Bazley's matrices for the lowest Pᵒ state of two particles of masses 3/2 and 1 around a charge 2

In the continuum, with a fixed nucleus, in units of 1/2 bohr and 4 hartree,
H = p₁²/3 + p₂²/2 − 1/r₁ − 1/r₂ + 1/(2r₁₂).
Bound E, the bottom of the spectrum with L = 1 and odd parity.

Final and intermediate bounds are rounded outwards (lower ones down, upper ones up), with their coefficients rounded in the safe direction. Gaps come from the printed bounds.

1. No repulsion. The lowest Pᵒ levels Eₖ are −7/8 (1s2p), −29/36 (1s3p), −25/32 (1s4p) and −77/100 (1s5p), with the continuum at −3/4, so E ≥ −0.875. The radial functions, before normalizing, are
1s of particle 1: e^(−3r/2); 2p of particle 2: r·e^(−r/2); 3p of particle 2: (6r − r²)e^(−r/3); 4p of particle 2: (80r − 20r² + r³)e^(−r/4).

2. The matrix B of r₁₂. With x < y the two radii, r₁₂'s Legendre series contains (x²/(3y) + y)P₀. Call the radial integrals Dₖ. For example, particle 1's 1s cloud, spherically averaged, lies at a mean distance r + 4/(9r) − (4/(9r) + 1/3)e^(−3r) from a point at radius r.
B₁₁ = D₀ ≈ 5.11035
B₁₂ = D₀ ≈ −1.74260
B₂₂ = D₀ ≈ 12.5491
B₁₃ = D₀ ≈ −0.725190
B₂₃ = D₀ ≈ −3.74634
B₃₃ = D₀ ≈ 23.0277

3. Projecting the repulsion. On any span of these states, 1/(2r₁₂) ≥ B⁻¹/2 by Cauchy–Schwarz, while states outside it keep at least the next bare level. With 1s2p alone, B₁₁ ≤ 5.1104 gives E ≥ min(−7/8 + 1/(2·5.1104), −29/36) = −29/36 ≥ −0.80556.
For more states, let M = 2B + diag(1/(Eₖ − e)). By Sylvester's law of inertia, the projected operator has as many levels below e as there are Eₖ < e, less the number of M's negative pivots. Each M below comes from the rounded B, and its pivots have the same signs with the exact B.
With 1s3p added, at e = −0.78291, above two bare levels, M ≈ [−0.63824, −3.48520; −3.48520, −19.0606] has pivots −0.64, −0.029. So E ≥ −0.78291.
With 1s4p added, at e = −0.78291, above two bare levels, M ≈ [−0.63824, −3.48520, −1.450380; −3.48520, −19.0606, −7.49268; −1.450380, −7.49268, 648.4650] has pivots −0.64, −0.029, 658. So E ≥ −0.78291.

4. A trial state. Couple the orbitals e^(−6r) (s) and r·e^(−r) (p), which have ⟨p²⟩ = 36 and 1, and ⟨1/r⟩ = 6 and 1/2.
The first has the potential 1/r − (1/r + 6)e^(−12r), which over the second's radial density (4r⁴/3)e^(−2r) gives F⁰ ≈ 1/2 − 0.000208 − 0.000357 = 0.499435.
Multiplying the exponents by t gives ⟨H⟩ ≤ 12.5t² − 6.250282t, whose minimum at t ≈ 0.2500 proves E ≤ −0.78132.

Result: −0.78291 ≤ E ≤ −0.78132. Relative to the trial energy's rise above step 1, 0.09368, the gaps are 25.9% (one state), 1.7% (two states) and 1.7% (three states). Removing the outer particle within this sector takes between 0.1252 and 0.1317 hartrees.

Second case. With a fixed nucleus, in units of 1/3 bohr and 9 hartree,
H = p₁²/3 + p₂²/2 − 1/r₁ − 1/r₂ + 1/(3r₁₂).

1. No repulsion. As in the last case.

2. The matrix B of r₁₂. As in the last case.

3. Projecting the repulsion. On any span of these states, 1/(3r₁₂) ≥ B⁻¹/3 by Cauchy–Schwarz, while states outside it keep at least the next bare level. With 1s2p alone, B₁₁ ≤ 5.1104 gives E ≥ min(−7/8 + 1/(3·5.1104), −29/36) ≥ −0.80978.
For more states, let M = 3B + diag(1/(Eₖ − e)).
With 1s3p added, at e = −0.80939, above one bare level, M ≈ [0.08947, −5.22780; −5.22780, 298.4413] has pivots 0.089, −7.02. So E ≥ −0.80939.
With 1s4p added, at e = −0.80918, above one bare level, M ≈ [0.13810, −5.22780, −2.175570; −5.22780, 313.5517, −11.23902; −2.175570, −11.23902, 104.8869] has pivots 0.14, 116, −5.13. So E ≥ −0.80918.
Likewise, at e = −0.77604, above three bare levels, M ≈ [5.22596, −5.22780, −2.175570; −5.22780, 3.7669, −11.23902; −2.175570, −11.23902, −122.8555] has pivots 5.23, −1.46, −0.72, so the second Pᵒ level is at least −0.77604.

4. A trial state. Couple the orbitals e^(−9r) (s) and r·e^(−2r) (p), which have ⟨p²⟩ = 81 and 4, and ⟨1/r⟩ = 9 and 1.
The first has the potential 1/r − (1/r + 9)e^(−18r), which over the second's radial density (128r⁴/3)e^(−4r) gives F⁰ ≈ 1 − 0.001093 − 0.001788 = 0.997119.
Multiplying the exponents by t gives ⟨H⟩ ≤ 29t² − 9.667627t, whose minimum at t ≈ 0.1667 proves E ≤ −0.80571.

Result: −0.80918 ≤ E ≤ −0.80571. Relative to the trial energy's rise above step 1, 0.06929, the gaps are 5.9% (one state), 5.3% (two states) and 5.0% (three states). Removing the outer particle within this sector takes between 0.501 and 0.533 hartrees.

Third case. With a fixed nucleus, in units of 1/4 bohr and 16 hartree,
H = p₁²/3 + p₂²/2 − 1/r₁ − 1/r₂ + 1/(4r₁₂).

1. No repulsion. As in the last case.

2. The matrix B of r₁₂. As in the last case.

3. Projecting the repulsion. On any span of these states, 1/(4r₁₂) ≥ B⁻¹/4 by Cauchy–Schwarz, while states outside it keep at least the next bare level. With 1s2p alone, B₁₁ ≤ 5.1104 gives E ≥ min(−7/8 + 1/(4·5.1104), −29/36) = −5277/6388 ≥ −0.82609.
For more states, let M = 4B + diag(1/(Eₖ − e)).
With 1s3p added, at e = −0.82492, above one bare level, M ≈ [0.47335, −6.97040; −6.97040, 101.8374] has pivots 0.47, −0.81. So E ≥ −0.82492.
With 1s4p added, at e = −0.82459, above one bare level, M ≈ [0.60407, −6.97040, −2.900760; −6.97040, 102.7327, −14.98536; −2.900760, −14.98536, 115.1842] has pivots 0.60, 22.3, −4.04. So E ≥ −0.82459.
Likewise, at e = −0.78316, above two bare levels, M ≈ [9.55290, −6.97040, −2.900760; −6.97040, 5.5447, −14.98536; −2.900760, −14.98536, 615.6710] has pivots 9.55, 0.46, −22.9, so the second Pᵒ level is at least −0.78316.

4. A trial state. Couple the orbitals e^(−4r) (s) and r·e^(−r) (p), which have ⟨p²⟩ = 16 and 1, and ⟨1/r⟩ = 4 and 1/2.
The first has the potential 1/r − (1/r + 4)e^(−8r), which over the second's radial density (4r⁴/3)e^(−2r) gives F⁰ = 1/2 − 0.0008 − 0.00128 = 0.49792.
Multiplying the exponents by t gives ⟨H⟩ ≤ 5.833334t² − 4.37552t, whose minimum at t ≈ 0.3750 proves E ≤ −0.82050.

Result: −0.82459 ≤ E ≤ −0.82050. Relative to the trial energy's rise above step 1, 0.0545, the gaps are 10.3% (one state), 8.1% (two states) and 7.5% (three states). Removing the outer particle within this sector takes between 1.128 and 1.194 hartrees.